Necessary and sufficient conditions for the finite-range well (1 − r)²/√r to bind

In the continuum in three dimensions, H = −∇² − g v(r) (ħ = 1, mass ½), with v(r) = (1 − r)²/√r for r < 1 and v = 0 beyond. For angular momenta ℓ = 0, 1, 2, 3, 6, 7 and 8, bound the coupling at which the first bound state appears.

Bounds and their coefficients are rounded outwards (lower bounds down, sufficient couplings up). The table of lower bounds and the errors come from the printed numbers.

With t = ln r and λ = ℓ + ½, a sector binds exactly when some w(t), which stands for √r times the radial function, has ∫(w′² + λ²w²) dt < g∫q w² dt, where q = r²v. Hölder's inequality and the sharp Sobolev inequality on the line then require g^p I(p) ≥ C(2λ)^(2p−1), with I(p) = ∫q^p dt and C = p^p Γ(p)²/((p − 1)^(p−1) Γ(2p)) (Glaser–Martin–Grosse–Thirring). p = 1 is Bargmann's condition.

I(1) = ∫₀¹ [√r − 2r^(3/2) + r^(5/2)] dr = 2/3 − 4/5 + 2/7 = 16/105 ≈ 0.152381, so g ≥ 105λ/8
I(5/4) ≈ 0.0739255, so g ≥ 20.717λ^(6/5)
I(3/2) ≈ 0.0367737, so g ≥ 23.093λ^(4/3)
I(2) = ∫₀¹ [r² − 4r³ + 6r⁴ − 4r⁵ + r⁶] dr = 1/3 − 1 + 6/5 − 2/3 + 1/7 = 1/105 ≈ 0.00952381, so g ≥ 23.664λ^(3/2)
I(3) = ∫₀¹ [r^(7/2) − 6r^(9/2) + 15r^(11/2) − 20r^(13/2) + 15r^(15/2) − 6r^(17/2) + r^(19/2)] dr = 2/9 − 12/11 + 30/13 − 8/3 + 30/17 − 12/19 + 2/21 = 2048/2909907 ≈ 0.000703803, so g ≥ 21.708λ^(5/3)
I(4) = ∫₀¹ [r⁵ − 8r⁶ + 28r⁷ − 56r⁸ + 70r⁹ − 56r¹⁰ + 28r¹¹ − 8r¹² + r¹³] dr = 1/6 − 8/7 + 7/2 − 56/9 + 7 − 56/11 + 7/3 − 8/13 + 1/14 = 1/18018 ≈ 0.0000555001, so g ≥ 19.879λ^(7/4)
I(6) = ∫₀¹ [r⁸ − 12r⁹ + 66r¹⁰ − 220r¹¹ + 495r¹² − 792r¹³ + 924r¹⁴ − 792r¹⁵ + 495r¹⁶ − 220r¹⁷ + 66r¹⁸ − 12r¹⁹ + r²⁰] dr = 1/9 − 6/5 + 6 − 55/3 + 495/13 − 396/7 + 308/5 − 99/2 + 495/17 − 110/9 + 66/19 − 3/5 + 1/21 = 1/2645370 ≈ 3.78019×10⁻⁷, so g ≥ 17.546λ^(11/6)
p → ∞ is Hardy's bound. q peaks at r ≈ 0.429, where dq/dr = √r (7r − 3)(r − 1)/2 vanishes, and q ≤ 0.091614 gives g ≥ 10.915λ².

The resulting lower bounds on g are:
ℓ | p = 1 | 5/4 | 3/2 | 2 | 3 | 4 | 6 | ∞
0 | 6.56 | 9.01 | 9.16 | 8.36 | 6.83 | 5.91 | 4.92 | 2.72
1 | 19.6 | 33.7 | 39.6 | 43.4 | 42.6 | 40.4 | 36.8 | 24.5
2 | 32.8 | 62.2 | 78.3 | 93.5 | 99.9 | 98.8 | 94.1 | 68.2
3 | 45.9 | 93.1 | 122 | 154 | 175.1 | 178.0 | 174.4 | 133
6 | 85.3 | 195 | 280 | 392 | 491 | 526 | 542.6 | 461
7 | 98.4 | 232 | 339 | 486 | 623 | 675 | 705.4 | 613
8 | 111 | 270 | 400 | 586 | 768 | 841 | 887.3 | 788

As v never rises, the s wave also needs √g ∫√v dr ≥ π/2 (Calogero–Cohn), and ∫√v dr ≈ 0.761905 gives g ≥ 4.25. Martin's s-wave condition is g² ∫v dr ∫r²v dr ≥ 1. Here ∫v dr = 2 − 4/3 + 2/5 = 16/15 ≈ 1.06667 and ∫r²v dr = 2/5 − 4/7 + 2/9 = 16/315 ≈ 0.0507937, so g ≥ 4.29.

Any trial w gives a sufficient coupling, the left side's integral over the right's. Calogero's has a kink at r = R, and the Sobolev optimizers are smooth.
ℓ = 0: √min(r/R, R/r) with R = 0.34 gives 1/0.092745, or 10.79. √sech(ln(r/0.31)) gives (3π/8)/0.124995, or 9.426.
ℓ = 1: min(r/R, R/r)^(3/2) with R = 0.38 gives 3/0.049999, or 60.1. sech(3 ln(r/0.35)/2) gives 4/0.0892629, or 44.82.
ℓ = 2: min(r/R, R/r)^(5/2) with R = 0.4 gives 5/0.033448, or 150. sech²(5 ln(r/0.37)/4) gives 8/0.0787969, or 101.53.
ℓ = 3: min(r/R, R/r)^(7/2) with R = 0.41 gives 7/0.024886, or 282. sech³(7 ln(r/0.38)/6) gives (64/5)/0.0710934, or 180.05.
ℓ = 6: min(r/R, R/r)^(13/2) with R = 0.43 gives 13/0.013874, or 938. sech⁵(13 ln(r/0.4)/10) gives (6656/231)/0.0527970, or 545.75.
ℓ = 7: min(r/R, R/r)^(15/2) with R = 0.43 gives 15/0.012071, or 1243. sech⁵(3 ln(r/0.41)/2) gives (2560/77)/0.0466397, or 712.9.
ℓ = 8: min(r/R, R/r)^(17/2) with R = 0.43 gives 17/0.010679, or 1592. sech⁸(17 ln(r/0.4)/16) gives (32768/715)/0.0509764, or 899.1.

A validated node count gives the true thresholds, and relative errors are measured from the middle of its interval. The table has them for the better upper bound and for the best finite p above. Its last columns share out the latter's loss, unless that is negligible, between the two inequalities, in the true state (uncertified).
ℓ | between | upper bound's error | p | its error | Hölder's share | Sobolev's
0 | 9.3789 and 9.3790 | 0.50% | 3/2 | 2.3% | 85% | 15%
1 | 44.480 and 44.481 | 0.76% | 2 | 2.4% | 76% | 24%
2 | 101.150 and 101.151 | 0.38% | 3 | 1.2% | 77% | 23%
3 | 179.453 and 179.454 | 0.33% | 4 | 0.81% | 73% | 27%
6 | 544.808 and 544.809 | 0.17% | 6 | 0.41% | 69% | 31%
7 | 710.18 and 710.19 | 0.38% | 6 | 0.67% | 63% | 37%
8 | 897.36 and 897.37 | 0.19% | 6 | 1.1% | 59% | 41%